A Delsarte–Yudin test of 12 mutually unbiased bases in dimension 11 as a ground state of −ln r on ℂP¹⁰

N = 132 pure states of a system with 11 levels act as classical particles. Unit vectors x and y have the distance r = √(1 − |⟨x,y⟩|²). The energy E sums −ln r over all 8646 pairs, and E₀ is its minimum. The candidate is all 12 mutually unbiased bases that are known to exist here.

Bounds are rounded outwards (lower ones down, upper ones up).

A vector is orthogonal to the 10 others of its basis, and has squared overlap 1/11 with the 121 in other bases.

With t = |⟨x,y⟩|², a pair has f(t) = −½ ln(1 − t). The zonal polynomials of ℂP¹⁰ are P₁ = (11t − 1)/10, P₂ = (78t² − 24t + 1)/55, P₃ = (455t³ − 273t² + 39t − 1)/220, … Decimals are calculated from unrounded values, and then rounded.
t | partners n | f | P₁ | P₂ | P₃
0 | 10 | 0 | −1/10 | 1/55 | −1/220
1/11 | 121 | 0.04765509 | 0 | −13/1331 | 42/14641
So E/N = ½ Σ n f = 2.8831329. The candidate's structure factors S_k = 1 + Σ n P_k are S₁ = 0, S₂ = 0, S₃ = 315/242, so it's a 2-design. Any configuration's S_k are sums of squares, and for h = Σ c_k P_k,
2E/N = 132c₀ − h(1) + Σ n (f − h) + Σ_(k≥1) c_k S_k.
A bound needs h ≤ f and c₁, c₂, … ≥ 0.

Equality needs h to touch f at each of the candidate's values of t, tangentially except at 0. That takes degree 2, which the design's strength covers. The divided differences of f at 0, 1/11, 1/11 are
order 0: 0, 0.04765509, 0.04765509
order 1: 0.52420599, 0.55
order 2: 0.28373412
Newton's products expand as
t = 1/11 + (10/11) P₁
t(t − 1/11) = 5/726 + (310/1573) P₁ + (55/78) P₂
So h = 0.049609182 + 0.53246799 P₁ + 0.20006893 P₂. The slack f − h = t(t − 1/11)² f⁽³⁾(ξ)/6 is nonnegative, like every derivative of f.

Hence E₀/N ≥ (132c₀ − h(1))/2 ≈ (132 × 0.049609182 − 0.7821461)/2. Both slack sums vanish exactly on the candidate, so it is a ground state, and 2.883132 ≤ E₀/N ≤ 2.883133. Newton's products have no negative coefficient on P₁, P₂, …, so the proof works for every f with nonnegative derivatives: the candidate is universally optimal in Cohn and Kumar's sense.

Lower degrees give 2.872 (degree 1, contacts at 0.084).